Grand potential of free fermions on a three-dimensional net with coordination 3, 5 and 6 at T = 1/2

The infinite net has sites A to E in each cell (r₁,r₂,r₃). The bonds are A–B, A–C, A–D(0,−1,0), B–B(0,0,1), B–C(−1,0,0), B–D, C–C(0,0,1), C–D, D–D(0,0,1), D–E, E–E(0,0,1) and their translates, where a bare letter means cell 0. Spinless fermions hop with the one-particle matrix h, whose elements are −1 on every bond, at zero chemical potential. With Boltzmann's constant 1, bound W = −T ln 2 − Ω, where Ω is the grand potential per site.

Bounds are rounded outwards (lower ones down, upper ones up), and the gaps between them come from the printed numbers.

Over h's eigenvalues ε, Ω = ⟨ε⟩/2 − T⟨ln 2cosh(ε/2T)⟩. So W is the mean of g(x) = (1/2) ln cosh(√x) over the spectrum of x = h². As a sum of T ln(1 + x/ν²) over Matsubara frequencies ν, g has derivatives of alternating sign. The absolute entries of h map the site weights (2, 3, 3, 3, 1) to (9, 14, 14, 15, 5), at most 5 times as much, so x ≤ 25.

Summing the squares in a row of hᵏ gives the diagonal of h²ᵏ.
At A, h²: 3×1² = 3; h⁴: 3² + 2² + 11×1² = 24; h⁶: 3×8² + 2×4² + 2×3² + 13×2² + 12×1² = 306.
At B and C, h²: 5×1² = 5; h⁴: 5² + 5×2² + 9×1² = 54; h⁶: 13² + 3×11² + 8² + 2×5² + 8×3² + 8×2² + 12×1² = 762.
At D, h²: 6×1² = 6; h⁴: 6² + 7×2² + 8×1² = 72; h⁶: 2×14² + 2×13² + 10² + 8² + 2×4² + 10×3² + 6×2² + 10×1² = 1050.
At E, h²: 3×1² = 3; h⁴: 3² + 2×2² + 5×1² = 22; h⁶: 10² + 2×6² + 6×3² + 3×2² + 6×1² = 244; h⁸: 2×27² + 22² + 2×19² + 12² + 2×10² + 6×6² + 6×4² + 6×3² + 2×2² + 8×1² = 3390.

For k = 0, 1, …, the moments mₖ = ⟨xᵏ⟩ begin 1, 22/5, 226/5, 3124/5, 49282/5, 834232/5, 14757388/5, 53854048. The means of (25 − x)xᵏ begin 103/5, 324/5, 2526/5, 28818/5, 397818/5, 6098412/5.

A Gauss, Radau or Lobatto rule replaces the spectrum by a few weighted nodes with the same moments up to order K, fixing none, one or both ends of x's range as nodes. The others are the roots of a polynomial that is orthogonal under the weight which vanishes at those ends. The rule integrates a Hermite interpolant of g, whose remainder has one sign, so rules with a node at 0 give lower bounds and the others upper bounds.
K = 1: Lobatto gives (103/125) g(0) + (22/125) g(25), so W ≥ 0.379.
   Gauss gives g(22/5), so W ≤ 0.710.
K = 2: Radau gives (323/565) g(0) + (242/565) g(113/11), so W ≥ 0.538.
   Radau gives 0.9426 g(324/103) + 0.05740 g(25) ≈ 0.523 + 0.124, so W ≤ 0.647.
K = 3: Lobatto gives 0.4915 g(0) + 0.48313 g(421/54) + 0.025335 g(25) ≈ 0 + 0.5080 + 0.0546, so W ≥ 0.562.
   Gauss, from the roots of 323x² − 5324x + 8826, gives 0.80145 g(1.870) + 0.19855 g(14.61) ≈ 0.2954 + 0.3107, so W ≤ 0.607.
K = 4: Radau, from the roots of 1471x² − 31515x + 114863, gives 0.3716 g(0) + 0.5067 g(4.657) + 0.1217 g(16.77) ≈ 0 + 0.374 + 0.207, so W ≥ 0.581.
   Radau, from the roots of 25867x² − 358305x + 492726, gives 0.74793 g(1.5482) + 0.240981 g(12.3036) + 0.0110845 g(25) ≈ 0.23593 + 0.33923 + 0.02387, so W ≤ 0.600.
K = 5: Lobatto, from the roots of 82121x² − 1558299x + 4844754, gives 0.3328 g(0) + 0.51139 g(3.9180) + 0.150696 g(15.0577) + 0.0050915 g(25) ≈ 0 + 0.33372 + 0.24019 + 0.01096, so W ≥ 0.5848.
   Gauss, from the roots of 213431x³ − 5775332x² + 36490539x − 32865054, gives 0.63585 g(1.0769) + 0.282065 g(7.91361) + 0.082080 g(18.069) ≈ 0.14714 + 0.29949 + 0.14601, so W ≤ 0.5927.

Gaps are relative to the last row's midpoint, W ≈ 0.589, and some odd K are skipped.
K | W ≥ | W ≤ | gap/W
6 | 0.5877 | 0.5913 | 0.61%
7 | 0.5884 | 0.5901 | 0.29%
8 | 0.58901 | 0.58978 | 0.13%
10 | 0.58926 | 0.58945 | 0.032%
12 | 0.589327 | 0.589367 | 0.0068%
14 | 0.5893404 | 0.5893501 | 0.0016%
These rules and 14 exact moments took 0.7 s. The high-temperature series begins 11/10 − 113/60 + 1562/225 − 418897/12600 ≈ −27.09, with growing terms. At K = 8, knowing only x ≤ 50 gives W ≤ 0.58994, and having no ceiling W ≤ 0.59007, which multiply the gap by 1.2 and 1.4.

Now reverse the hopping's sign on the A–C bonds.
At A, h²: 3×1² = 3; h⁴: 3² + 11×1² = 20; h⁶: 8² + 2×6² + 2×3² + 10×2² + 12×1² = 206.
At B and C, h²: 5×1² = 5; h⁴: 5² + 4×2² + 9×1² = 50; h⁶: 4×11² + 6² + 8×3² + 6×2² + 14×1² = 630.
At D, h²: 6×1² = 6; h⁴: 6² + 6×2² + 8×1² = 68; h⁶: 2×14² + 2×11² + 10² + 8² + 10×3² + 4×2² + 10×1² = 914.
At E, h²: 3×1² = 3; h⁴: 3² + 2×2² + 5×1² = 22; h⁶: 10² + 2×6² + 6×3² + 2×2² + 6×1² = 240.
The moments become 1, 22/5, 42, 524, 36802/5, 550272/5, …, first differing at m₂. With the same K for both models, it takes K = 5 to prove that this lowers Ω, by W ≥ 0.5945 against the old bound, W ≤ 0.5927.